Density-matrix conditions for a 10-site piece of the square lattice in the Hubbard model

The sites, with one orbital each, lie on a square grid:

 1   2       3   4
 5   6   7   8
     9  10

The 11 nearest-neighbour bonds are 1–2, 3–4, 5–6–7–8, 9–10, 1–5, 2–6, 3–8, 6–9 and 7–10. The Hamiltonian is H = −t Σ hᵢⱼ + U Σ nᵢ↑nᵢ↓, where hᵢⱼ = Σσ (c†ᵢσ cⱼσ + h.c.) hops along a bond. Here t = 1 and U = 8, so energies are in units of t.

We bound E₀, the lowest energy of this finite lattice model with 10 electrons and any spin, by minimizing ⟨H⟩ under conditions that every two-electron density matrix obeys. The dual solutions are verified in interval arithmetic.

Bounds are rounded outwards (lower ones down, upper ones up, after a tiny safety margin that can shift even round values). Gaps, gains and their percentages come from the printed numbers.

The one-electron levels are ±2.524, ±1.662, ±1.290, ±0.453 and 0 (twice), so 10 free electrons leave an open shell, with two in the two orbitals at 0. The best determinant found, which breaks spin symmetry with |n↑ − n↓| up to 0.97, gives E₀ ≤ −2.659 and a Lanczos vector of spin 0 over 63,504 determinants gives E₀ ≤ −3.436, a correlation energy of 0.777.

Averaged over spin rotations and the symmetry (2↔5), the one- and two-electron density matrices have 1883 distinct entries, which fix ⟨H⟩ and are tied by ⟨Σnᵢ⟩ = 10 and ⟨c†c(Σnᵢ − 10)⟩ = 0. Condition D asks for ⟨A†A⟩ ≥ 0 for every combination A of products cc, which gives blocks of 55 singlet and 45 triplet pairs. Alone, it lets all 45 electron pairs take the ground state of two electrons with the one-body terms divided by 9. That energy is at least −0.4843 for a singlet and −0.4651 for a triplet, so E₀ ≥ 45×(−0.4843) = −21.7935. This puts 8.44 electrons in one orbital.

Q does the same for c†c†, and G for c†c less a constant, with 100 charge and 100 spin operators. T1 and T2 ask for ⟨A†A + AA†⟩ ≥ 0 with A made of ccc or of c†cc, in which three-electron terms cancel. Here their terms lie on at most two sites or on one of the 16 connected triples. Symmetry splits the blocks further.

conditions | largest block | seconds | E₀ ≥ | gap/correlation energy
DQ | 46 | 2.7 | −6.624 | 410%
DG | 82 | 5.0 | −3.978 | 70%
DQG | 82 | 5.4 | −3.941 | 65%
DQG + T1 | 97 | 6.6 | −3.742 | 39%
DQG + T2 terms within a bond | 82 | 5.1 | −3.925 | 63%
DQG + T2 terms on any two sites | 228 | 8.3 | −3.581 | 19%
DQG + T1 + T2 | 300 | 17 | −3.535 | 13%

The optima found violate the missing conditions by these lowest eigenvalues, for A with a unit vector of coefficients over distinct products of spin orbitals.

optimum | Q (singlet, triplet) | G (charge, spin) | T1 (spin ½, 3/2) | T2 (spin ½, 3/2)
D | −3.7, −3.7 | −10, −34 | −3.4, −2.9 | −21, −22
DQ | imposed | −1.2, −1.0 | −0.21, −0.12 | −1.2, −1.1
DG | −0.054, −0.017 | imposed | −0.056, −0.046 | −0.092, −0.085
DQG | imposed | imposed | −0.029, −0.036 | −0.094, −0.085
DQG + T1 | imposed | imposed | imposed | −0.063, −0.065

A most violated T2 operator at the DQG optimum has 7%, 91% and 2% of its weight on one, two and three sites. Of the 0.406 that T1 and T2 gain together, T1 alone brings 49% and T2 within bonds 4%. Taking one block out of DQG lowers its unrounded bound by 0.356 for G's spin block, 0.124 for G's charge block, 0.035 for D's singlets and 0.035 for Q's singlets, and by under 0.001 for D's triplets or Q's triplets. Some of the uncertified optimal moments compare with the symmetry-averaged trial state's as follows.

moment | DQ | DQG | all five | trial state
⟨n₁↑n₁↓⟩ | 0.029 | 0.032 | 0.035 | 0.034
⟨n₂↑n₂↓⟩ | 0.024 | 0.033 | 0.034 | 0.032
⟨n₃↑n₃↓⟩ | 0.032 | 0.038 | 0.039 | 0.038
⟨n₄↑n₄↓⟩ | 0.025 | 0.023 | 0.024 | 0.024
⟨n₆↑n₆↓⟩ | 0.032 | 0.050 | 0.055 | 0.052
⟨h₁₂⟩ | 0.851 | 0.626 | 0.613 | 0.602
⟨h₂₆⟩ | 0.630 | 0.559 | 0.545 | 0.532
⟨h₃₄⟩ | 1.323 | 0.761 | 0.772 | 0.807
⟨h₃₈⟩ | 0.677 | 0.648 | 0.563 | 0.491
⟨h₆₇⟩ | 0.488 | 0.511 | 0.468 | 0.413
⟨S₁·S₂⟩ | −1.006 | −0.422 | −0.437 | −0.453
⟨S₂·S₆⟩ | −0.624 | −0.327 | −0.352 | −0.370
⟨S₃·S₄⟩ | −1.750 | −0.570 | −0.559 | −0.605
⟨S₃·S₈⟩ | −0.583 | −0.391 | −0.317 | −0.263
natural occupation 4 | 1.626 | 1.251 | 1.238 | 1.261
natural occupation 5 | 1.000 | 1.000 | 1.000 | 1.000
natural occupation 6 | 1.000 | 1.000 | 1.000 | 1.000
natural occupation 7 | 0.374 | 0.749 | 0.761 | 0.739

As U varies, the first three rungs give these lower bounds.

U | best determinant | trial spin | E₀ ≤ | DQ | DG | DQG | last gap/correlation energy
−4 | −24.850 | 0 | −25.753 | −180.001 | −26.207 | −26.123 | 41%
1 | −9.599 | 0 | −9.777 | −10.322 | −9.840 | −9.827 | 28%
2 | −7.526 | 0 | −8.099 | −9.383 | −8.286 | −8.255 | 27%
4 | −4.850 | 0 | −5.753 | −8.131 | −6.172 | −6.124 | 41%
8 | −2.659 | 0 | −3.436 | −6.624 | −3.978 | −3.941 | 65%
16 | −1.363 | 0 | −1.833 | −5.000 | −2.276 | −2.259 | 91%